Magnetization curves of an Ising model on the square-octagon lattice, with J₁, J₂ and J₄

The infinite square-octagon lattice consists of the integer points (x, y) with exactly one coordinate divisible by 3, with metric R² = x² + y². Each site has a spin σ = ±1, and H = Σ J σᵢσⱼ, counting each pair once, with couplings labelled by symmetry class.

class | R² | example | pairs per site
1 | 1 | (1,0) to (2,0) | 1/2
2 | 2 | (1,0) to (0,1) | 1
4 | 5 | (2,0) to (0,1) | 2

Bound the least energy per site E₀ at each magnetization M from 0 to 1, for (J₁, J₂, J₄) = (10, 5, 4) and (5, 2, 2).

With spatial averages M = ⟨σ⟩ and C = ⟨σᵢσⱼ⟩, the energy per site is E = (1/2)J₁C₁ + J₂C₂ + 2J₄C₄. An inequality that holds in every state of a small cluster can be averaged over all the cluster's symmetry images. That makes it a linear constraint on these moments in any configuration, periodic or not. Below, a, b, c, … are the values on a cluster's sites, in order, and brackets give the classes of their pairs. Coexisting domains of two structures attain the chord between their points (M, E). Kanamori's method proves a chord to be E₀ by writing E minus the chord as a sum of nonnegative terms.

For (10, 5, 4), E = 5C₁ + 5C₂ + 8C₄. A search of periodic cells suggests these structures, with moments (M, C₁, C₂, C₄):
I: σ = −1 only where x ≡ 1, 2 mod 3 (4-site cell); (0, 1, −1, −1); E = −8
II: σ = −1 only where 2x + 3y ≡ 0, 4 mod 6 (8-site cell); (1/4, −1/2, −1/2, 0); E = −5
III: σ = −1 only where y ≡ 2 mod 3 (4-site cell); (1/2, 0, 0, 0); E = 0
IV: σ = +1 everywhere; (1, 1, 1, 1); E = 18

On the triangle a (1,0), b (2,0), c (0,1) [ab in class 1; ac in 2; bc in 4], ⟨(a+b+c)²⟩ = 3 + 2C₁ + 2C₂ + 2C₄ ≥ 1, as the sum is odd, so L₁ = 1 + C₁ + C₂ + C₄ ≥ 0.
On the 6-site cluster a (1,0), b (2,0), c (0,1), d (3,1), e (0,2), f (1,3), add these lines, whose means follow the arrows:
  −(d + f) − 3(b + e) − 4(a + c) → −16M
  3(ab + ce) → 6C₁
  4ac + bd + ef → 6C₂
  3(ae + bc) + 2(ad + cf) → 10C₄
  2be − 2df → 0, in a further class 5, with R² = 8
Over 2⁶ states the least sum is −10, so L₂ = 5 − 8M + 3C₁ + 3C₂ + 5C₄ ≥ 0.
Chord I–II is exact, as E − (12M − 8) = (1/2)L₁ + (3/2)L₂ ≥ 0.
On the sites of L₂, add:
  −(d + f) − 2(a + b + c + e) → −10M
  ab + ce → 2C₁
  ac + bd + ef → 3C₂
  ad + ae + bc + cf → 4C₄
  be − df → 0, in class 5
Over 2⁶ states the least sum is −5, so L₃ = 5 − 10M + 2C₁ + 3C₂ + 4C₄ ≥ 0.
On a (1,0), b (2,0), c (0,1), d (3,1), e (0,2), f (3,2), add:
  −(e + f) − 2(a + b + c + d) → −10M
  ab + ce + df → 3C₁
  ac + bd → 2C₂
  ad + ae + bc + bf → 4C₄
  cd − ef → 0, in a further class 6′, with R² = 9
Over 2⁶ states the least sum is −5, so L₄ = 5 − 10M + 3C₁ + 2C₂ + 4C₄ ≥ 0.
Chord II–III is exact, as E − (20M − 10) = L₃ + L₄ ≥ 0.
On (2,0), (0,1) [in class 4], L₅ = ⟨(1−a)(1−b)⟩ = 1 − 2M + C₄ ≥ 0.
On (1,0), (0,1) [in class 2], L₆ = ⟨(1−a)(1−b)⟩ = 1 − 2M + C₂ ≥ 0.
On (1,0), (2,0) [in class 1], L₇ = ⟨(1−a)(1−b)⟩ = 1 − 2M + C₁ ≥ 0.
Chord III–IV is exact, as E − (36M − 18) = 8L₅ + 5L₆ + 5L₇ ≥ 0.

So in a field, with energy E − hM, M = 0 for 0 < h < 12, M = 1/4 for 12 < h < 20, M = 1/2 for 20 < h < 36 and M = 1 for h > 36. A linear program at fixed M also bounds E₀, starting from the range that the one-site moment leaves each term alone (Fréchet's inequalities). The table gives its bound at the M of I, II and III as larger clusters are admitted, and the worst gap there, relative to the 8 by which I beats a random arrangement with the same M, which has E = 0.

M | 0 | 1/4 | 1/2 | gap
each term alone (Fréchet) | −18 | −9 | 0 | 125%
plus L on ≤ 3 sites | −8 | −13/2 | 0 | 19%
plus L on ≤ 6 sites | −8 | −5 | 0 | 0

For (5, 2, 2), E = (5/2)C₁ + 2C₂ + 4C₄. The candidates are:
V: σ = −1 only where x + y ≡ 0 mod 2 (8-site cell); (0, −1, 1, −1); E = −9/2
III: M = 1/2, E = 0
IV: M = 1, E = 17/2

On a (1,0), b (2,0), c (0,1), d (3,1), e (0,2), f (3,2), g (1,3), k (2,3), add:
  −2(a + b + c + d + e + f + g + k) → −16M
  ab + ce + df + gk → 4C₁
  ac + bd + eg + fk → 4C₂
  ad + ae + bc + bf + cg + dk + ek + fg → 8C₄
Over 2⁸ states the least sum is −8, so L₈ = 2 − 4M + C₁ + C₂ + 2C₄ ≥ 0.
Chord V–III is exact, as E − (9M − 9/2) = (1/2)L₇ + 2L₈ ≥ 0.
Chord III–IV is exact, as E − (17M − 17/2) = 4L₅ + 2L₆ + (5/2)L₇ ≥ 0.
So M = 0 for 0 < h < 9, M = 1/2 for 9 < h < 17 and M = 1 for h > 17.

The searches whose results were kept took 0.2 s, with candidate clusters and inequalities already listed.